Width of the second band of the optical superlattice 4 cos 4x + 4 cos 6x

An atom on the infinite line has H = −d²/dx² + V with V = 4 cos 4x + 4 cos 6x, of period π, in recoil units. Bound the width of band 2, counting the lowest as 1.

Bounds are rounded outwards (lower ones down, upper ones up). Percentages, and bounds on the width for this V, come from the printed numbers.

V is even, so by Floquet theory gap n lies between the levels aₙ and bₙ that grow out of cos nx and sin nx. Band 2 runs from max(a₁, b₁) to min(a₂, b₂), and bounding all four as below shows that these are b₁ and b₂. Subdividing the period proves V ≥ v = −6.54, against −8 from the amplitudes alone.

b₁ is the lowest level among sin x, sin 3x, sin 5x, …, where
V sin x = −2 sin 3x + 2 sin 7x
V sin 3x = −2 sin x − 2 sin 3x + 2 sin 7x + 2 sin 9x
V sin 5x = 2 sin 9x + 2 sin 11x
V sin 7x = 2 sin x + 2 sin 3x + 2 sin 11x + 2 sin 13x
Twice the mean of f(H − E)g, for f and g up to sin 7x, is the matrix

  [1 − E, −2, 0, 2]
  [−2, 7 − E, 0, 2]
  [0, 0, 25 − E, 0]
  [2, 2, 0, 49 − E]

At E = 0.267 its pivots in Gaussian elimination (exact in sign) are 0.733, 1.28, 24.7 and −0.304. As one is negative, min–max gives b₁ < 0.267. On the omitted waves H − E ≥ q² + v − E, where q ≥ 9 is the wave number. So the Schur complement is at least the matrix minus Σ uuᵀ/(q² + v − E), with u each wave's column of couplings. For the lower bound take E = 0.261:

omitted | u | denominator
sin 9x | (0, 2, 2, 0) | 81 − 6.54 − 0.261 = 74.199
sin 11x | (0, 0, 2, 2) | 121 − 6.54 − 0.261 = 114.199
sin 13x | (0, 0, 0, 2) | 169 − 6.54 − 0.261 = 162.199

The entries that change are
(2, 2): 6.739 − 4/74.199 ≈ 6.68509
(2, 3): 0 − 4/74.199 ≈ −0.05391
(3, 3): 24.739 − 4/74.199 − 4/114.199 ≈ 24.65006
(3, 4): 0 − 4/114.199 ≈ −0.03503
(4, 4): 48.739 − 4/114.199 − 4/162.199 ≈ 48.67931

The pivots become 0.739, 1.27, 24.6 and 0.0776. As none is negative, b₁ ≥ 0.261.

b₂ is the lowest level among sin 2x, sin 4x, sin 6x, …, where
V sin 2x = −2 sin 2x − 2 sin 4x + 2 sin 6x + 2 sin 8x
V sin 4x = −2 sin 2x + 2 sin 8x + 2 sin 10x
V sin 6x = 2 sin 2x + 2 sin 10x + 2 sin 12x
V sin 8x = 2 sin 2x + 2 sin 4x + 2 sin 12x + 2 sin 14x
Up to sin 8x the matrix is

  [2 − E, −2, 2, 2]
  [−2, 16 − E, 0, 2]
  [2, 0, 36 − E, 0]
  [2, 2, 0, 64 − E]

At E = 1.525 its pivots are 0.475, 6.05, 14.3 and −0.507. As one is negative, b₂ < 1.525. For the lower bound take E = 1.523:

omitted | u | denominator
sin 10x | (0, 2, 2, 0) | 100 − 6.54 − 1.523 = 91.937
sin 12x | (0, 0, 2, 2) | 144 − 6.54 − 1.523 = 135.937
sin 14x | (0, 0, 0, 2) | 196 − 6.54 − 1.523 = 187.937

The entries that change are
(2, 2): 14.477 − 4/91.937 ≈ 14.4335
(2, 3): 0 − 4/91.937 ≈ −0.0435
(3, 3): 34.477 − 4/91.937 − 4/135.937 ≈ 34.4041
(3, 4): 0 − 4/135.937 ≈ −0.0294
(4, 4): 62.477 − 4/135.937 − 4/187.937 ≈ 62.4263

The pivots become 0.477, 6.05, 14.5 and 0.566. As none is negative, b₂ ≥ 1.523.

So 1.256 ≤ b₂ − b₁ ≤ 1.264. With other numbers of waves in each sector:

waves | b₁ | b₂ | uncertainty/width | time
1 | [−0.5, 1.1] | [1.29, 2.01] | 184% | 2 ms
2 | [0.24, 0.40] | [1.48, 1.72] | 32% | 2 ms
3 | [0.24, 0.40] | [1.514, 1.606] | 20% | 2 ms
4 | [0.2612, 0.2663] | [1.52374, 1.52435] | 0.45% | 2 ms
5 | [0.26157, 0.26176] | [1.52376, 1.52406] | 0.039% | 2 ms
6 | [0.261584, 0.261672] | [1.523778, 1.523810] | 0.0095% | 2 ms
7 | [0.26158813, 0.26158898] | [1.52377948, 1.52377953] | 7.1×10⁻⁵% | 2 ms

The width therefore lies in [1.26219050, 1.26219140], about 42% of the free value 4 − 1.

A band's Wannier function is centred on x = 0 if its two edges have the same parity, and on π/2 otherwise (Kohn, Zak). Certified with up to 24 waves, and rounded outwards:

band | bottom | top | centre
1 | a₀ ≥ −0.74 | a₁ ≤ −0.06 | 0
2 | b₁ ≥ 0.26 | b₂ ≤ 1.53 | 0
3 | a₂ ≥ 5.51 | b₃ ≤ 7.52 | π/2
4 | a₃ ≥ 11.15 | b₄ ≤ 16.17 | π/2

Changing one amplitude:

amplitude of cos 6x | width of band 2
−4 | [1.26, 1.27]
0 | [1.51, 1.52]
2 | [1.40, 1.41]
4 | [1.26, 1.27]
8 | [0.921, 0.922]
12 | [0.607, 0.608]